Temple's inequality for a quartic single well

(a) A particle on the line has H = −d²/dx² + V with V = x⁴/5 + x³/20 (ħ²/2m = 1). E₀ is its lowest energy. Enclose E₀ from the mean and variance of H in simple states, with a proved bound on the next level.
(b) As in (a), with V = x⁴/2 + x³/20.
(c) As in (a), with V = 2x⁴ + x³/20.

Bounds are rounded outwards (lower ones down, upper ones up), ρ is rounded down, and energy variances are rounded up. Gaps and percentages come from the rounded numbers as printed.

(a) Let E₁ be the next level. The harmonic potential V₀ = 9x²/16 + 9x/160 has levels eₙ = (3/4)(2n + 1) − 9/6400. Since
  V − V₀ + 1/2 = x⁴/5 + x³/20 − 9x²/16 − 9x/160 + 1/2 = (1/5)(x² + x/8 − 17/12)² + (1/960)(x + 7)² + 137/2880 ≥ 0
min–max gives E₁ ≥ 14391/6400 − 1/2 = 11191/6400.

If E₁ ≥ ρ, then (H − E₀)(H − ρ) ≥ 0, so a state of mean energy η < ρ and variance σ² gives Temple's bounds η − σ²/(ρ − η) ≤ E₀ ≤ η. Take ρ = 43/25.

For ψ = φ = e^(−5x²/12), (H − 1)ψ = (x⁴/5 + x³/20 − 25x²/36 − 1/6)φ. Averaging over the normalized φ², x is Gaussian with mean 0 and variance 3/5, so ⟨x²⟩ = 3/5, ⟨x³⟩ = 0, ⟨x⁴⟩ = 27/25, ⟨x⁵⟩ = 0, ⟨x⁶⟩ = 81/25, ⟨x⁷⟩ = 0 and ⟨x⁸⟩ = 1701/125. Then
  (ψ, (H − 1)ψ) = ⟨x⁴/5 + x³/20 − 25x²/36 − 1/6⟩ = 27/125 − 5/12 − 1/6 = −551/1500
  ‖(H − 1)ψ‖² = ⟨x⁸/25 + x⁷/50 − 991x⁶/3600 − 5x⁵/72 + 2693x⁴/6480 − x³/60 + 25x²/108 + 1/36⟩ = 1701/3125 − 8919/10000 + 2693/6000 + 5/36 + 1/36 = 3349/12500
so η = 1 − 551/1500 = 949/1500 and σ² = 3349/12500 − (551/1500)² < 0.133. Thus E₀ ≥ 949/1500 − 0.133/(43/25 − 949/1500) > 0.510.

So 0.510 ≤ E₀ ≤ 0.633, a gap of 20% of the zero-point energy (0.617). Numerically (uncertified) E₀ ≈ 0.6172. On the same scale the lower bound misses it by 17%, and the upper by 2.6%. With the numerical E₁ ≈ 2.215 for ρ, this state would give about 0.5486 (uncertified).

(b) The harmonic potential V₀ = x² has levels eₙ = (2n + 1). Since
  V − V₀ + 3/5 = x⁴/2 + x³/20 − x² + 3/5 = (x − 1)²[(1/2)(x + 21/20)² + 9/800] + (3/80)(x + 1)² ≥ 0
min–max gives E₁ ≥ 3 − 3/5 = 12/5.

Take ρ = 12/5.

For ψ = φ = e^(−5x²/8), (H − 1)ψ = (x⁴/2 + x³/20 − 25x²/16 + 1/4)φ. Averaging over the normalized φ², x is Gaussian with mean 0 and variance 2/5, so ⟨x²⟩ = 2/5, ⟨x³⟩ = 0, ⟨x⁴⟩ = 12/25, ⟨x⁵⟩ = 0, ⟨x⁶⟩ = 24/25, ⟨x⁷⟩ = 0 and ⟨x⁸⟩ = 336/125. Then
  (ψ, (H − 1)ψ) = ⟨x⁴/2 + x³/20 − 25x²/16 + 1/4⟩ = 6/25 − 5/8 + 1/4 = −27/200
  ‖(H − 1)ψ‖² = ⟨x⁸/4 + x⁷/20 − 39x⁶/25 − 5x⁵/32 + 689x⁴/256 + x³/40 − 25x²/32 + 1/16⟩ = 84/125 − 936/625 + 2067/1600 − 5/16 + 1/16 = 8651/40000
so η = 1 − 27/200 = 173/200 and σ² = 8651/40000 − (27/200)² < 0.199. Thus E₀ ≥ 173/200 − 0.199/(12/5 − 173/200) = 45151/61400 > 0.735.

So 0.735 ≤ E₀ ≤ 0.865, a gap of 15% of the zero-point energy. Numerically (uncertified) E₀ ≈ 0.8408. On the same scale the lower bound misses it by 13%, and the upper by 2.9%. With the numerical E₁ ≈ 3.014 for ρ, this state would give about 0.7724 (uncertified).

(c) The harmonic potential V₀ = 4x² has levels eₙ = 2(2n + 1). Since
  V − V₀ + 83/40 = 2x⁴ + x³/20 − 4x² + 83/40 = (x − 1)²[2(x + 81/80)² + 3/640] + (9/200)(x + 2/3)² ≥ 0
min–max gives E₁ ≥ 6 − 83/40 = 157/40.

Take ρ = 31/8.

For ψ = φ = e^(−x²), (H − 1)ψ = (2x⁴ + x³/20 − 4x² + 1)φ. Averaging over the normalized φ², x is Gaussian with mean 0 and variance 1/4, so ⟨x²⟩ = 1/4, ⟨x³⟩ = 0, ⟨x⁴⟩ = 3/16, ⟨x⁵⟩ = 0, ⟨x⁶⟩ = 15/64, ⟨x⁷⟩ = 0 and ⟨x⁸⟩ = 105/256. Then
  (ψ, (H − 1)ψ) = ⟨2x⁴ + x³/20 − 4x² + 1⟩ = 3/8 − 1 + 1 = 3/8
  ‖(H − 1)ψ‖² = ⟨4x⁸ + x⁷/5 − 6399x⁶/400 − 2x⁵/5 + 20x⁴ + x³/10 − 8x² + 1⟩ = 105/64 − 19197/5120 + 15/4 − 2 + 1 = 3283/5120
so η = 1 + 3/8 = 11/8 and σ² = 3283/5120 − (3/8)² = 2563/5120. Thus E₀ ≥ 11/8 − (2563/5120)/(31/8 − 11/8) = 15037/12800 > 1.174.

So 1.174 ≤ E₀ ≤ 1.375, a gap of 15% of the zero-point energy. Numerically (uncertified) E₀ ≈ 1.3358. On the same scale the lower bound misses it by 12%, and the upper by 2.9%. With the numerical E₁ ≈ 4.787 for ρ, this state would give about 1.2283 (uncertified).